Ising chain of four spins with a mode that stretches two bonds

With Pauli matrices X, Y, Z, and no cut-off on the quanta, whose energy is the unit,
H = h + a†a + gV(a + a†), g = 1,
h = 0.5(X₁ + X₂ + X₃ + X₄) − 0.5(Z₁Z₂ + Z₂Z₃ + Z₃Z₄),
V = Z₁Z₂ + Z₃Z₄.
Enclose the lowest energy E.

Bounds are rounded outwards (lower ones down, upper ones up). Gaps come from the printed numbers.

h has the lowest level −2.379. With |A|² = A†A, dropping |a + gV|² leaves h − V² ≥ −5.742, where
V² = 2 + 2Z₁Z₂Z₃Z₄.
The bound ignores the commutators
C = [h, V] = −i(Y₁Z₂ + Z₁Y₂ + Y₃Z₄ + Z₃Y₄),
D = [V, C] = −2(X₁ + X₂ + X₃ + X₄),
C†C = 4 + 2(X₁X₂ + X₃X₄) + 2(Y₁Z₂Y₃Z₄ + Y₁Z₂Z₃Y₄ + Z₁Y₂Y₃Z₄ + Z₁Y₂Z₃Y₄).

Eigenstates have ⟨[H, Va]⟩ = ⟨(C − V)a − gV²⟩ = 0. Adding cg times this and its adjoint turns the square into |a + g(1 − c)V − gcC|², and leaves h − g²[(1 + c²)V² − c(1 − c)D + c²C†C]. Its lowest level, a lower bound on E for any c, is at least −5.702 at c = 0.02, −5.687 at 0.03, −5.667 at 0.05, −5.670 at 0.1 and −5.746 at 0.15 (near the best of eleven values tried, 10 ms in all). For c = 0.05 the operator is
h − 1.0025V² + 0.0475D − 0.0025C†C = −2.015 + 0.405(X₁ + X₂ + X₃ + X₄) − 0.005(X₁X₂ + X₃X₄) − 0.5(Z₁Z₂ + Z₂Z₃ + Z₃Z₄) − 0.005(Y₁Z₂Y₃Z₄ + Y₁Z₂Z₃Y₄ + Z₁Y₂Y₃Z₄ + Z₁Y₂Z₃Y₄) − 2.005Z₁Z₂Z₃Z₄.

The adiabatic bound works with the coordinate q = (a + a†)/2 instead. The zero-point energy of an oscillator of frequency κ gives a†a ≥ (1 − κ²)q² − (1 − κ)/2, and what is left can be minimized at each q. The lowest level of h + 2qV is concave in q, so it lies above its chords, and its slope is at most 4 in size. At q = −2.4, −2, …, 2.4 it is at least −11.199, −9.617, −8.043, −6.484, −4.957, −3.516, −2.38, −2.216, −3.186, −4.585, −6.099, −7.652, −9.223. With κ = 0.05 the worst piece is −1.747 + 3.935q + 0.9975q² − 0.475, at q ≈ −1.972, so E ≥ −6.103. A finer and wider grid gives −6.102 at κ = 0.05, and a coherent state at q = −2 gives E ≤ −5.616.

Ritz gives −3.445 with 1 quantum, −4.199 with 2, −5.045 with 4, −5.568 with 8 and −5.6235758 with 16. From below, E ≥ x if every 16×16 pivot Fₙ = h + n − x − (n + 1)g²VFₙ₊₁⁻¹V is positive, where a completed square shows Fₙ ≥ n/2 for large n. With that and Ritz at 35 quanta, E is in [−5.6235847, −5.6235846] (60 ms). Relative to the shift from h's level (≈ 3.24) the gaps are 3.7% (square), 1.3% (commutator) and 15% (adiabatic).

uncertified means | h | V² | D | C†C
lowest level at c = 0 | −1.95 | 3.79 | 2.39 | 4.52
at c = 0.05 | −1.85 | 3.88 | 1.69 | 4.50
Ritz state, with ⟨a†a⟩ ≈ 3.9 | −1.74 | 3.94 | 1.09 | 4.92

As g varies, with the lower bounds on the left:
g | square | commutator (c) | adiabatic (κ) | E | coherent state
0.25 | −2.542 | −2.505 (0.2) | −2.705 (0.65) | [−2.482, −2.481] | −2.454
0.5 | −3.086 | −2.980 (0.15) | −3.303 (0.3) | [−2.921, −2.920] | −2.877
0.75 | −4.131 | −4.018 (0.1) | −4.419 (0.1) | [−3.965, −3.964] | −3.947
1 | −5.742 | −5.667 (0.05) | −6.102 (0.05) | [−5.624, −5.623] | −5.616
1.5 | −10.613 | −10.574 (0.03) | −11.052 (0.05) | [−10.556, −10.555] | −10.553
2 | −17.564 | −17.542 (0.02) | −18.031 (0) | [−17.532, −17.531] | −17.530